Quantum Max Cut on a bipartite graph with 8 vertices and 10 edges

On 8 qubits, hᵢⱼ = (1 − SWAPᵢⱼ)/2 projects on a singlet. Bound the top eigenvalue λ of Σ hᵢⱼ over the 10 edges 1–2, 1–4, 2–3, 2–7, 3–4, 4–5, 5–6, 5–8, 6–7, 7–8.

Bounds are rounded outwards (lower ones down, upper ones up). Percentages come from the printed bounds, and the share of λ that the matching achieves is rounded down.

Any state's score bounds λ from below. A maximum cut, {1,3,5,7} | {2,4,6,8}, takes every edge, and scores 10/2 as a product state. Singlets on the matching 1–4, 2–3, 5–8, 6–7 leave 1/4 on the other edges, and score 4 + 6/4 = 5.5.

From above, a star of d edges has Σh ≤ (d+1)/2, so the positive parts of 2⟨h⟩ − 1 form a fractional matching. Its dual, yᵢ + yⱼ ≥ 1 with y = 1 on {2,4,6,8} (0 elsewhere), gives λ ≤ (10 + 4)/2 = 7.

Squares of Hermitian operators are nonnegative, and expand by h² = h and {hᵢⱼ, hᵢₖ} = (hᵢⱼ + hᵢₖ − hⱼₖ)/2. Images are under the 16 symmetries generated by (6 8), (2 4)(5 7), (1 3) and (1 6)(2 5)(3 8)(4 7).
  (5 − 3(h₁₂ + h₂₃) − h₂₇)² = 25 − 15(h₁₂ + h₂₃) − 6h₂₇ − 4.5h₁₃ − 1.5(h₁₇ + h₃₇), weight 4, 4 images
  (7 − 4(h₁₂ + h₂₃) − 2h₂₇)² = 49 − 28(h₁₂ + h₂₃) − 16h₂₇ − 8h₁₃ − 4(h₁₇ + h₃₇), weight 3, 4 images
The weighted sum is ≥ 0, with constant 4×4×25 + 4×3×49 = 988. Dropping non-edges, each coefficient of −h should reach 144:
  8 edges like 1–2: 4×15 + 3×28 = 144
  2–7, 4–5: 2×4×6 + 2×3×16 = 144
So λ ≤ 988/144 < 6.8612.

Diagonalization certifies 6.72095 ≤ λ ≤ 6.72096. Measured from the lower end, the stars are 4.2% off and these squares 2.1%. At level k of a hierarchy, a semidefinite program finds the best sum of squares of degree-k polynomials in Paulis or swaps:
  Pauli level 1 (7 moments): λ ≤ 10.0001, 49% off
  swap level 1 (38 moments): λ ≤ 6.7385, 0.26% off
  Pauli level 2 (38 moments): λ ≤ 6.7237, 0.041% off
  swap level 1 plus products of two edges (64 moments): λ ≤ 6.72096, <0.001% off

Uncertified ⟨h⟩ at swap level 1 (in brackets, the top eigenstate), for one edge of each symmetry class: 0.72 (0.72) on 1–2, 0.49 (0.48) on 2–7.

Total spin 4 scores 0. For each lower total spin S, the top eigenvalue, and its bound from swap level 1 with ⟨hS²⟩ = S(S+1)⟨h⟩ imposed:
  S = 3, irrep [7,1], dimension 8 − 1 = 7: x/2 ≈ 2.618, where x² − 6x + 4 = 0; bound 2.622
  S = 2, irrep [6,2], dimension 28 − 8 = 20: x/2 ≈ 4.798, where x⁴ − 24x³ + 198x² − 632x + 560 = 0; bound 4.904
  S = 1, irrep [5,3], dimension 56 − 28 = 28: 6.066; bound 6.208
  S = 0, irrep [4,4], dimension 70 − 56 = 14: x/2 ≈ 6.721, where x⁴ − 30x³ + 300x² − 1136x + 1280 = 0; bound 6.739
Only S = 0 has a bound reaching λ.

By the printed squares alone, the matching achieves 5.5/6.8612 ≥ 80.1% of λ.